Weighted clusters for the spin-1/2 XXZ model on the J₁–J₂ pyrochlore lattice, J = (1, 0.4), Δ = −0.25

Spins 1/2 sit on the infinite J₁–J₂ pyrochlore lattice. Its 3D cell has four sites (A1 to A4), and A2(0,0,1) is A2 shifted by (0,0,1) cells. Each cell's 36 bonds form two symmetry classes:
class 1, J₁ = 1: A1–A2, A1–A2(0,0,1), A1–A3, A1–A3(1,0,0), A1–A4, A1–A4(0,1,0), A2–A3(1,0,0), A2–A3(0,0,−1), A2–A4(0,1,0), A2–A4(0,0,−1), A3–A4, A3–A4(−1,1,0) (first neighbours, making a connected net)
class 2, J₂ = 0.4: A1–A2(−1,0,0), A1–A2(0,−1,0), A1–A2(1,0,1), A1–A2(0,1,1), A1–A3(0,1,0), A1–A3(0,0,−1), A1–A3(1,−1,0), A1–A3(1,0,1), A1–A4(1,0,0), A1–A4(0,0,−1), A1–A4(−1,1,0), A1–A4(0,1,1), A2–A3, A2–A3(0,1,0), A2–A3(1,0,−1), A2–A3(1,−1,−1), A2–A4, A2–A4(1,0,0), A2–A4(0,1,−1), A2–A4(−1,1,−1), A3–A4(−1,0,0), A3–A4(0,1,0), A3–A4(−1,0,−1), A3–A4(0,1,1) (second neighbours, making a connected net)
H = Σ J (SˣᵢSˣⱼ + SʸᵢSʸⱼ + Δ SᶻᵢSᶻⱼ) counts each bond once, with Δ = −0.25 and ħ = 1. Bound the ground-state energy per site, e.

Bounds are rounded outwards (lower ones down, upper ones up), and a tiny safety margin can shift even round values. Gaps and percentages come from the printed numbers.

Let t₁, t₂ be the means of ⟨SˣSˣ + SʸSʸ⟩ over each class and z₁, z₂ those of ⟨SᶻSᶻ⟩ over each class. Then e = 3t₁ + 2.4 t₂ − 0.75 z₁ − 0.6 z₂. One bond splits by its total Sᶻ, with levels −0.4375, 0.5625, −0.0625 in class 1; −0.175, 0.225, −0.025 in class 2. Term by term, e ≥ −3 × 0.4375 − 6 × 0.175 = −2.3625.

Any state bounds e from above. These repeat a unit along the given cell vectors, perhaps with commuting or disjoint gates on top, so that interval arithmetic can evaluate them on the infinite lattice.
optimized unit | repeated by | e ≤
four unentangled spins | (1,0,0) (0,1,0) (0,0,1) | −0.45 + 10⁻⁶
four spins with 36 commuting gates exp(−iθSᶻSᶻ), one a bond, in local axes | (1,0,0) (0,1,0) (0,0,1) | −0.4884
one 16-site cluster | (1,1,1) (1,0,2) (1,−1,−1) | −0.4754
one 16-site cluster joined by four 4-site gates | (1,0,2) (1,0,0) (1,−2,0) | −0.4856

For Anderson's cluster bound, spread one cell's total couplings, 12 for t₁, 9.6 for t₂, −3 for z₁ and −2.4 for z₂, over the matching terms in a cluster, to make an operator W. Averaged over its symmetry copies, ⟨W⟩ = 4e in the ground state, so e ≥ λ/4 for its lowest eigenvalue λ. The weights can be tuned, and other terms added with weights that cancel over equivalent places, since neither changes that average. These are six of 50 clusters tried with tuned weights, each the best trade-off of bound and simplicity in its size range, except V, picked as a weaker contrast:
I, a triangle with two of its 33 neighbours: A1, A2, A4, A3, A3(1,0,0)
II, a class-1 tetrahedron with three of its 36 neighbours: A1, A2, A3(1,0,0), A4(0,1,0), A2(0,0,1), A2(1,0,1), A2(0,1,1)
III, a triangle with six of its 33 neighbours: A1, A2, A4, A3, A3(1,0,0), A2(0,0,1), A4(0,1,0), A2(0,−1,0), A4(0,0,−1)
IV, a triangle with nine of its 33 neighbours: A1, A2, A4, A1(0,−1,−1), A3, A3(1,0,0), A2(0,0,1), A4(0,1,0), A2(0,−1,0), A4(0,0,−1), A3(0,0,−1), A3(1,−1,0)
V, a class-1 triangle with nine of its 31 neighbours: A1, A2, A4(0,1,0), A3, A3(0,1,0), A3(0,0,−1), A2(−1,0,0), A1(−1,1,0), A1(−1,0,−1), A2(−1,1,0), A4(−1,1,0), A4(−1,1,−1)
VI, a triangle with eleven of its 33 neighbours: A1, A2, A4, A1(0,−1,−1), A3, A3(1,0,0), A2(0,0,1), A4(0,1,0), A2(0,−1,0), A4(0,0,−1), A3(0,0,−1), A3(1,−1,0), A1(0,−1,0), A1(0,0,−1)

The table has certified lower bounds on e, with the number of free weights in brackets. The gap is from a row's best bound to the best trial state's energy, relative to that energy's magnitude, 0.4884.
cluster | sites | bonds by class | equal weights | tuned weights | added pair terms | added four-site terms | gap | seconds
I | 5 | 6+3 | −0.7100 | −0.6743 (6) | none free | −0.6441 (9) | 32% | 0.1
II | 7 | 9+6 | −0.9867 | −0.6119 (4) | none free | −0.6083 (5) | 25% | 0.3
III | 9 | 14+11 | −0.6281 | −0.5801 (24) | −0.5754 (28) | not run | 18% | 0.9
IV | 12 | 20+19 | −0.5897 | −0.5549 (38) | −0.5535 (58) | not run | 13% | 8
V | 12 | 18+24 | −0.5735 | −0.5716 (2) | none free | −0.5666 (14) | 16% | 4
VI | 14 | 26+23 | −0.5748 | −0.5462 (48) | −0.5439 (78) | not run | 11% | 61
On VI, tuned weights close 33% of the gap from −0.5748 and added pair terms 2.7%.

Number the sites of II from 1 to 7. Each row's terms share its weight evenly.
for | terms | equal weight | mean in a ground state of that W | tuned weight
t₁ | 1–2, 2–3, 2–4 | 4 | −0.289 | 0.79
t₁ | 1–3, 1–4, 3–4 | 4 | 0.232 | 8.21
t₁ | 1–5, 3–6, 4–7 | 4 | −0.277 | 3
t₂ | 1–6, 1–7, 3–5, 3–7, 4–5, 4–6 | 9.6 | −0.298 | 9.6
z₁ | 1–2, 2–3, 2–4 | −1 | −0.058 | 0.67
z₁ | 1–3, 1–4, 3–4 | −1 | 0.017 | −3.61
z₁ | 1–5, 3–6, 4–7 | −1 | −0.051 | −0.06
z₂ | 1–6, 1–7, 3–5, 3–7, 4–5, 4–6 | −2.4 | −0.066 | −2.4
Equal weights let t₁ be −0.289 on 1–2 but 0.232 on the equivalent 1–3. Tuning gives these two terms the weights 0.26 and 2.7, and both means become −0.103 in a mixture of the tuned W's lowest states. For total Sᶻ = 1/2, 3/2, 5/2, 7/2, W's lowest levels are −2.4476, −2.2660, −1.9069, −1.3500. With these rounded weights, interval Cholesky factorization proves W ≥ −2.4477, so e ≥ −0.6120. The table's −0.6119 comes from a separate certificate, with the weights tuned to seven decimals.

The best lower bound is the table's entry for VI with added pair terms, whose certificate isn't printed. So −0.5439 ≤ e ≤ −0.4884, which is 0.0384 to 0.0939 below the unentangled state's −0.45.
uncertified mean | optimum of cluster VI | best trial state | difference × coefficient in e
t₁ | −0.0996 | −0.0974 | 0.0066
t₂ | −0.1122 | −0.0842 | 0.0672
z₁ | −0.0165 | −0.0069 | −0.0072
z₂ | −0.0194 | −0.0011 | −0.0110
The last column adds up to 0.0556, which differs from cluster VI's gap of 0.0555 owing to rounding.

Retuning cluster IV, without added terms, at other values of Δ gives these bounds, beside its uncertified means:
Δ | e ≥ | t₁ | t₂ | z₁ | z₂
−0.85 | −1.1476 | 0.00 | 0.00 | 0.25 | 0.25
−0.65 | −0.8776 | 0.00 | 0.00 | 0.25 | 0.25
−0.45 | −0.6076 | 0.00 | 0.00 | 0.25 | 0.25
−0.05 | −0.5803 | −0.10 | −0.12 | −0.02 | −0.03
0.15 | −0.6090 | −0.10 | −0.12 | −0.02 | −0.03
0.55 | −0.6769 | −0.09 | −0.12 | −0.03 | −0.04
Used as a trial state at another Δ, the original ground state has energy e + (3z₁ + 2.4 z₂)(Δ + 0.25), which can't be below that row's bound. Since e ≤ −0.4884, Δ = 0.55 gives 3z₁ + 2.4 z₂ ≥ (−0.6769 + 0.4884)/0.8 ≥ −0.236 and Δ = −0.45 gives 3z₁ + 2.4 z₂ ≤ (−0.6076 + 0.4884)/(−0.2) ≤ 0.596.